Lowest level of a nonomino with attractive walls

A · · · ·
B C D E F
G H I · ·

In the union of these 9 unit squares, a particle has the energy ∫|∇ψ|² + ∮αψ², so that ∂ψ/∂n + αψ = 0 on the boundary. Here α = −2 on every wall. Bound the lowest eigenvalue λ, in the continuum. Then bound the probabilities of some well-occupied squares.

Bounds, including those on probabilities, are rounded outwards (lower ones down, upper ones up). Gaps and the probabilities' ranges come from the printed bounds.

A constant ψ gives λ ≤ (−2×16)/9 = −32/9. Along a straight run of squares, the energy per unit probability is at least the lowest level of an interval with the same length and end coefficients.

direction | runs | length | α at the ends | level ≥
along x | A | 1 | −2, −2 | −5.7570
along x | BCDEF | 5 | −2, −2 | −4.0008
along x | GHI | 3 | −2, −2 | −4.0388
along y | ABG | 3 | −2, −2 | −4.0388
along y | CH, DI | 2 | −2, −2 | −4.2657
along y | E, F | 1 | −2, −2 | −5.7570

No square's two runs are cheaper than A's, so slicing gives λ ≥ −9.7958.

From above, try a piecewise bilinear ψ with these corner values:

 0  0  ·  ·  ·  ·
 0  0  0  0  2 17
 0  0  0  0  2 17
 0  0  0  0  ·  ·

Summed over A to I, ∫|∇ψ|² = (0 + 0 + 0 + 0 + 24 + 1350 + 0 + 0 + 0)/6 = 229 and ∫ψ² = (0 + 0 + 0 + 0 + 48 + 3924 + 0 + 0 + 0)/36 = 331/3. The integral of ψ² is 1529/3 where α = −2. So λ ≤ −2371/331 ≤ −7.163.

Hersch's method gives each shared edge its own number p, and adds p∫ψ² over that edge to the energy on one side and −p∫ψ² on the other, which changes nothing in total. Each square then separates into intervals with these Robin coefficients at their ends (α at walls), and λ is at least the lowest square's level. The table gives each interval's two coefficients and its ground state, with rounded constants and coordinates measured within the square, and adds up the exact levels, each rounded down.

square | x ends: ground state | y ends: ground state | level ≥
A | (−2, −2): cosh(2.40x − 1.2) | (2.006, −2): sinh(2.00y + 3.2) | −5.7570 − 3.9996 = −9.7566
B | (−2, −1.94): cosh(2.38(1−x) − 1.1) | (1.051, −2.006): cosh(2.03y + 0.57) | −5.6416 − 4.1135 = −9.7551
C | (1.94, −2.388): cosh(2.39x + 1.1) | (1.625, −2): cosh(2.01y + 1.1) | −5.7225 − 4.0306 = −9.7531
D | (2.388, −2.399): cosh(2.40x + 3.0) | (2.004, −2): sinh(2.00y + 3.4) | −5.7557 − 3.9998 = −9.7555
E | (2.399, −2.006): sinh(2.00x + 1.2) | (−2, −2): cosh(2.40y − 1.2) | −3.9973 − 5.7570 = −9.7543
F | (2.006, −2): sinh(2.00x + 3.2) | (−2, −2): cosh(2.40y − 1.2) | −3.9996 − 5.7570 = −9.7566
G | (−2, −1.56): cosh(2.26(1−x) − 0.85) | (−2, −1.051): cosh(2.16(1−y) − 0.53) | −5.0899 − 4.6663 = −9.7562
H | (1.56, −2.133): cosh(2.14x + 0.92) | (−2, −1.625): cosh(2.27(1−y) − 0.90) | −4.5894 − 5.1659 = −9.7553
I | (2.133, −2): sinh(2.00x + 1.7) | (−2, −2.004): cosh(2.40y − 1.2) | −3.9904 − 5.7650 = −9.7554

Hence λ ≥ −9.7566, set by A and F. Subdividing tightens this. Each row below uses the optimal p on its grid for the lower bound, and Rayleigh–Ritz with piecewise biquadratic functions for the upper one. Graded parts grow as 1:3:5:… from both ends.

parts per side | numbers p | functions | lower | upper | gap/(−upper) | time
1 | 10 | 53 | −9.7565 | −9.6864 | 0.72% | 9 ms
2 equal | 56 | 177 | −9.7562 | −9.7462 | 0.10% | 20 ms
4 graded | 256 | 641 | −9.7560 | −9.7543 | 0.017% | 40 ms
8 graded | 1088 | 2433 | −9.75597 | −9.75584 | 0.0013% | 0.1 s
16 graded | 4480 | 9473 | −9.755957 | −9.755946 | 0.00011% | 0.6 s

Add a potential ±v where the ground state has probability P. As a trial state it gives λ(±v) ≤ λ ± vP, so with λ ≤ −9.755946, Hersch's lower bounds on λ(+v) and λ(−v) confine P.

place | v | λ(+v) ≥ | λ(−v) ≥ | proved range of P | best trial state
F | 0.1 | −9.701773 | −9.854202 | 54.1% to 98.3% | 98.2%